Bounds on the charge gap of a C₁₂H₁₀ non-Kekulé diradical with one square and one hexagon in the Hubbard model

The molecule is C₁₂H₁₀, with the SMILES [CH2]C(=C)C1=Cc2cccc([CH2])c21. Its 12 carbons, numbered in that order, have one π orbital each, and the 13 bonds are 1–2–3, 4–5–…–11, 2–4, 4–12, 6–12 and 10–12. The Hamiltonian is H = −t Σ hᵢⱼ + U Σ nᵢ↑nᵢ↓, where hᵢⱼ = Σσ (c†ᵢσ cⱼσ + h.c.) hops along a bond. Here t = 1 and U = 1.5, so energies are in units of t.

E(N) is the lowest energy of this finite lattice model with N π electrons and any spin. We bound Δ = E(13) + E(11) − 2E(12), the model's ionization energy less its electron affinity.

Bounds are rounded outwards (lower ones down, upper ones up). Differences and percentages come from the printed numbers.

The Hückel levels are ±2.4904, ±1.7925, ±1.4142, ±1.2179, ±0.3186 and 0 (twice), so 12 free electrons leave an open shell, with two in the two orbitals at 0. The graph is bipartite, so particle–hole symmetry gives E(13) = E(11) + 1.5.

energy | N = 11 | N = 12 | N = 13 | second difference
free electrons | −14.4672 | −14.4672 | −14.4672 | 0.0000
least interaction energy | 0 | 0 | 1.5 | 1.5
best determinant found (upper bounds) | −10.889 | −10.446 | −9.389 | 0.614
Lanczos vector (upper bounds) | −11.294 | −10.827 | −9.794 | 0.566

The Lanczos vectors have spins 1/2, 0 and 1/2. To prove Δ > 0, lower bounds on E(11) and E(13) must add up to more than 2×(−10.827) = −21.654. For each N we minimize ⟨H⟩ over moments for which ⟨A†B⟩ is a positive semidefinite matrix and ⟨A†(Σnᵢ − N)⟩ = 0, averaging over the symmetry (1↔3), and verify the dual solution in interval arithmetic. For N = 11 and 13 every multiplet has a member with total Sᶻ = ½, so that is fixed too. Rung 0 draws A and B from 1, cᵢσ, nᵢ, nᵢ↑nᵢ↓, cᵢ↑cᵢ↓ and the spins Sᵢ, and each later rung adds a family, all together with adjoints, spin-rotated images and i ↔ j.

rung | added | most moments | seconds | E(11) ≥ | E(12) ≥ | E(13) ≥ | Δ ≥ | Δ ≤
0 | – | 758 | 1.5 | −14.468 | −14.468 | −12.968 | −5.782 | 7.848
1 | nᵢ↓cᵢ↑ on the 12 atoms | 1092 | 2.0 | −11.938 | −11.409 | −10.438 | −0.722 | 1.730
2 | Sᶻᵢcⱼ↑ + S⁻ᵢcⱼ↓ on the 13 bonds | 2516 | 17 | −11.612 | −11.067 | −10.112 | −0.070 | 1.046
3 | c†ᵢσ cⱼσ′ and cᵢσ cⱼσ′ on the 13 bonds | 4454 | 78 | −11.591 | −11.047 | −10.091 | −0.028 | 1.006

No rung decides the sign of Δ, which the trial states put at 0.566. The last brackets on the three energies are 0.297, 0.220 and 0.297 wide, which makes that on Δ 1.034 wide, or 183% of the trial states' |Δ|.

Rung 2 gives these bounds when it is told less about the sector.

rung 2 with | E(11) ≥ | E(12) ≥ | E(13) ≥ | Δ ≥ | Δ ≤
no condition on Sᶻ | −11.632 | −11.067 | −10.132 | −0.110 | 1.046
only ⟨Σnᵢ⟩ = N | −11.632 | −11.067 | −10.132 | −0.110 | 1.046

These are some of the last rung's uncertified moments, with the symmetry-averaged trial states' in brackets.

moment | N = 11 | N = 12 | N = 13
⟨n₁⟩ | 0.914 (0.983) | 1.000 (1.000) | 1.086 (1.017)
⟨n₂⟩ | 0.950 (0.993) | 1.000 (1.000) | 1.050 (1.007)
⟨n₄⟩ | 0.905 (0.920) | 1.000 (1.000) | 1.095 (1.080)
⟨n₅⟩ | 0.842 (0.764) | 1.000 (1.000) | 1.158 (1.236)
⟨n₆⟩ | 0.943 (0.976) | 1.000 (1.000) | 1.057 (1.024)
⟨n₇⟩ | 0.950 (0.995) | 1.000 (1.000) | 1.050 (1.005)
⟨n₈⟩ | 0.953 (0.972) | 1.000 (1.000) | 1.047 (1.028)
Σ⟨nᵢ↑nᵢ↓⟩ | 1.540 (1.786) | 1.940 (2.079) | 2.540 (2.786)

For other values of U rung 2 gives:

U | E(11) | E(12) | E(13) | Δ ≥ | trial Δ | Δ ≤
1 | [−12.429, −12.240] | [−12.080, −11.923] | [−11.429, −11.240] | −0.012 | 0.366 | 0.680
2 | [−10.900, −10.452] | [−10.161, −9.842] | [−8.900, −8.452] | −0.116 | 0.780 | 1.418
4 | [−8.845, −7.988] | [−7.443, −6.883] | [−4.845, −3.988] | 0.076 | 1.790 | 2.910
8 | [−6.748, −5.618] | [−4.606, −4.008] | [1.252, 2.382] | 2.520 | 4.780 | 5.976
16 | [−5.177, −4.040] | [−2.501, −2.109] | [10.823, 11.960] | 9.864 | 12.138 | 12.922